Ground-state energy of soft matter in the plane with the soft-core repulsion 1/(1 + (r/1.1)¹²)

Identical classical particles lie in the plane at mean density 1, with the pair energy v(r) = 1/(1 + (r/1.1)¹²). They may coincide. Bound e₀, the infimum of the energy per particle e over all periodic configurations, with any cell and any number of particles in it.

Bounds are rounded outwards (lower ones down, upper ones up). Unless stated otherwise, gaps come from the printed bounds, and shares of the gap are rounded so that they add up.

Poisson summation gives, for any smooth and rapidly falling radial h,
e = [ĥ(0) − h(0)]/2 + ½ Σ n (v − h)(r) + ½ Σ m ĥ(k),
where n is the mean number of partners at distance r, m ≥ 0 is the Bragg intensity at |k| > 0 (1 for each reciprocal vector of a lattice), and transforms use exp(−2πik·x). The first term is Cohn and Kumar's bound if h ≤ v and ĥ ≥ 0. Numerically v̂(0) = 3.981, and v̂ dips to −0.39 at k = 0.72, so h = v isn't allowed. The triangular crystal has its first Bragg shell at 1.075, and putting that at the dip would take (1.075/0.72)² = 2.2 particles per site.

The best trial crystal from a wider scan, and four of its rivals, with each pair on a site costing v(0) = 1. Both v and e use the unrounded r, and e covers all shells, with the tail bounded.
crystal | per site | first three r (n) on other sites | v(r) | e, at most
triangular | 2 | 1.52 (12), 2.632 (12), 3.039 (12) | 0.0203, 2.84×10⁻⁵, 5.05×10⁻⁶ | 0.6219
square | 2 | 1.414 (8), 2 (8), 2.828 (8) | 0.0467, 0.000766, 1.20×10⁻⁵ | 0.6902
kagome | 2 | 1.316 (8), 2.28 (8), 2.632 (12) | 0.104, 0.000159, 2.84×10⁻⁵ | 0.918
triangular | 3 | 1.861 (18), 3.224 (18), 3.722 (18) | 0.00181, 2.49×10⁻⁶, 4.43×10⁻⁷ | 1.017
square | 3 | 1.732 (12), 2.449 (12), 3.464 (12) | 0.00429, 6.73×10⁻⁵, 1.05×10⁻⁶ | 1.027

A certificate of degree 3. With x = 0.5πr² and y = πk²/0.5, the transform takes x, x², x³ times e⁻ˣ to 1 − y, 2 − 4y + y², 6 − 18y + 9y² − y³ times 0.5^(−1) e⁻ʸ. So
h = (0.9996 + 0.1781x + 0.09179x² − 0.04547x³) e⁻ˣ has
ĥ = 0.5^(−1) (1.08846 + 0.2732y − 0.31744y² + 0.04547y³) e⁻ʸ.
Interval arithmetic proves h ≤ v and ĥ ≥ 0. It's nearly tight at r = 0 (v = 1.000, h = 0.9996), r = 1.45 (v = 0.03506, h = 0.03499) and k = 0.81 (ĥ = 0.00018). With ĥ(0) = 2.1769 it gives e₀ ≥ 0.588.

Higher degrees, verified in the same way, with the best of five widths. Gaps are relative to the upper bound. The shells (uncertified) are the first with a weight over 0.001 in the relaxed optimum, the cheapest n, m ≥ 0 that obey Poisson's formula to that degree. No configuration need have them.
degree | x/πr² | r (n) | k (m) | lower bound | gap | seconds (for that width)
3 | 0.5 | 0 (0.79), 1.451 (11.3) | 0.813 (6.37) | 0.5897 | 5.2% | 0.03
7 | 0.5 | 0 (0.82), 1.451 (11), 2.598 (17.4) | 0.797 (6.03), 1.431 (9.93) | 0.6010 | 3.4% | 0.06
15 | 0.5 | 0 (0.82), 1.451 (10.9), 2.517 (11.2) | 0.796 (6), 1.38 (6.16) | 0.6022 | 3.2% | 0.06
27 | 0.8 | 0 (0.82), 1.451 (10.9), 2.513 (10.9) | 0.796 (6), 1.378 (6) | 0.6022 | 3.2% | 0.1
Degree 41 gave no better verified bound. So 0.6022 ≤ e₀ ≤ 0.6219.

The gap, from unrounded values, shell by shell in the best trial state:
shell | n or m | share of gap
r = 0 | 1 | under 0.1%
r = 1.52 | 12 | 61.2%
r = 2.632 | 12 | 0.6%
k = 0.76 | 6 | 34.5%
k = 1.316 | 6 | 2.5%
k = 1.52 | 6 | 0.4%
Farther shells supply 0.8%.

The last h also proves e₀ ≥ 1.1022ρ − 0.5 at every density ρ. If no two particles are closer than r₀, h ≤ v is only needed beyond it, and degree 41 gives e ≥ 0.6036 for r₀ = 0.05, e ≥ 0.6079 for r₀ = 0.1 and e ≥ 0.6296 for r₀ = 0.2. So no configuration that keeps all particles 0.2 apart can reach e₀.